Two-electron density-matrix bounds for SbH⁻, (7e, 5o)

The bond length is set to 1.75 Å. H is the Coulomb Hamiltonian of 7 electrons in the 5 natural orbitals of a ²B₂ CASSCF/def2-SVP (core potential on Sb) solution, with 9 inner orbitals (4 a₁, 1 a₂, 2 b₁, 2 b₂) kept full. This finite model is defined by its integrals in double precision, and its lower bounds say nothing about the continuum.

Orbitals (C2v labels; main atomic weights):
1 (b₁): Sb 5pπ
2 (a₁): Sb 5sσ
3 (a₁): σ; H 1s 53%, Sb 5p 46%
4 (b₂): Sb 5pπ
5 (a₁): σ*; Sb 5p 50%, H 1s 42%

The determinant Φ with occupations |22210⟩ and unpaired spins up lies at −239.8160 hartree. E is H's lowest doublet eigenvalue, in millihartree (mEh) from there, and −E will be called the correlation energy. How closely does each positivity condition bound E, and what does it forbid?

Energy bounds are rounded outwards (lower ones down, upper ones up). The gaps and percentages that follow come from the printed numbers, and are rounded up where marked ≤.

⟨H⟩ is linear in the one- and two-electron density matrices (the moments), so its minimum under conditions that every state obeys is a lower bound, here certified in interval arithmetic. The minimizing moments are called the optimum. With annihilators a, occupations n = a†a and their total N, ⟨B†B⟩ ≥ 0 for any linear combination B of monomials aa (D), a†a† (Q) or a†a (G). With S_z = S = 1/2, the sum rules are ⟨X(N↑ − 4)⟩ = ⟨X(N↓ − 3)⟩ = ⟨XS₊⟩ = 0 for X = 1 or a†a. They fix 6 ↑↑, 12 ↑↓ and 3 ↓↓ electron pairs, and 0, 2 and 1 hole pairs. The 165 distinct moments fill blocks of these sizes.
operators | A₁ | A₂ | B₁ | B₂
D, Q, ΔS_z = 0 | 11 | 2 | 6 | 6
D, Q, ΔS_z = ±1 | 3 | 1 | 3 | 3
G, ΔS_z = 0 | 22 | 4 | 12 | 12
G, ΔS_z = ±1 | 11 | 2 | 6 | 6

H couples Φ by V = 126 mEh to a function with occupations |22012⟩ that lies Δ = 916 above it, so those two alone reach about Δ/2 − √(V² + Δ²/4) = −17. Full CI (10 ²B₂ functions) gives a state Ψ with the leading weights |22210⟩ 0.9801, |22012⟩ 0.0176, |22111⟩ 0.0009, |21211⟩ 0.0008, |20212⟩ 0.0004, |02212⟩ 0.0002 and occupations 2.000, 1.998, 1.964, 1.000, 0.038. Ψ proves E ≤ −18.7330 and is numerically exact, so a lower bound's gap to that is its own slack.

In the ladder, Pauli caps each spin orbital at one electron. An eigenvalue is the least value of a condition's mean square over B with coefficients of norm 1, and the last column has those below −10⁻⁵ of the next two conditions, at each optimum.
conditions | E ≥ | gap | gap over −E | seconds | eigenvalues
D | −2161 | 2142.267 | 11436% | 0.04 | Q −2.5, G −8.8
D+Pauli | −967 | 948.267 | 5062% | 0.05 | Q −1.0, G −3.7
DQ | −20.022 | 1.289 | 6.9% | 0.06 | G −0.0093
DG | −20.91 | 2.177 | 12% | 0.1 | Q −0.016
DQG | −18.7331 | 0.0001 | ≤ 0.00054% | 0.1 | –

D alone lets orbital 3 [σ] hold 3.40 electrons, and Pauli closes 56% of the D gap.

The D+Pauli optimum violates Q, for example on orbitals 3 [σ] and 4 [Sb 5pπ]. For B = a†₃↑a†₄↑, B†B = (1−n₃↑)(1−n₄↑) = 1 − n₃↑ − n₄↑ + n₃↑n₄↑ has the rounded mean 0.000 in Ψ, but −0.608 in that optimum. In all, Q closes 99.9% of the D+Pauli gap. Imposing this inequality alone gains next to nothing. All of Q on these 2 orbitals gives E ≥ −962, or 0.5% of the gain from Q.

The DQ optimum violates G, for example on orbital 5 [σ*]. For B = a†₅↑a₅↓, B†B = (1−n₅↑)n₅↓ = n₅↓ − n₅↑n₅↓ has the rounded mean 0.000 in Ψ, but −0.005 in that optimum. In all, G closes 99.99% of the DQ gap. Imposing this inequality alone gives E ≥ −19.573, or 35% of the gain from G.

The DG optimum violates Q, for example on orbitals 1 [Sb 5pπ], 3 [σ] and 5 [σ*]. Take B₁ = a†₅↑a†₅↓, B₂ = a†₃↑a†₃↓ and B₃ = a†₁↑a†₁↓.
rounded mean of | Ψ | DG
B₁†B₁ = (1−n₅↑)(1−n₅↓) = 1 − n₅↑ − n₅↓ + n₅↑n₅↓ | 0.980 | 0.975
B₂†B₂ = (1−n₃↑)(1−n₃↓) = 1 − n₃↑ − n₃↓ + n₃↑n₃↓ | 0.018 | 0.016
B₃†B₃ = (1−n₁↑)(1−n₁↓) = 1 − n₁↑ − n₁↓ + n₁↑n₁↓ | 0.000 | 0.002
B₁†B₂ = a₅↓a₅↑a†₃↑a†₃↓ = a†₃↑a†₃↓a₅↓a₅↑ | −0.131 | −0.135
B₁†B₃ = a₅↓a₅↑a†₁↑a†₁↓ = a†₁↑a†₁↓a₅↓a₅↑ | −0.015 | −0.033
B₂†B₃ = a₃↓a₃↑a†₁↑a†₁↓ = a†₁↑a†₁↓a₃↓a₃↑ | 0.002 | −0.005
For B = B₁ + 5B₂ + 4B₃, the last column gives ⟨B†B⟩ = 0.975 + 25×0.016 + 16×0.002 − 10×0.135 − 8×0.033 − 40×0.005 = −0.407, against 0.080 in Ψ. In all, Q closes 99.995% of the DG gap. Imposing this 3×3 block alone gives E ≥ −20.184, or 33% of the gain from Q. All of Q on these 3 orbitals gives E ≥ −20.098, or 37% of that gain.

The optima's moments, here and above, are uncertified. In this selection, n with no arrow counts both spins.
rounded mean of | Ψ | DQG | DQ
n₁ | 2.000 | 2.000 | 1.998
n₂ | 1.998 | 1.998 | 1.995
n₃ | 1.964 | 1.964 | 1.963
n₄ | 1.000 | 1.000 | 1.006
n₅ | 0.038 | 0.038 | 0.038
a†₅↑a†₅↓a₃↓a₃↑ | −0.131 | −0.131 | −0.135
a†₅↑a†₅↓a₂↓a₂↑ | −0.020 | −0.020 | −0.030
a†₅↑a†₅↓a₁↓a₁↑ | −0.015 | −0.015 | −0.025

So −18.7331 ≤ E ≤ −18.7330.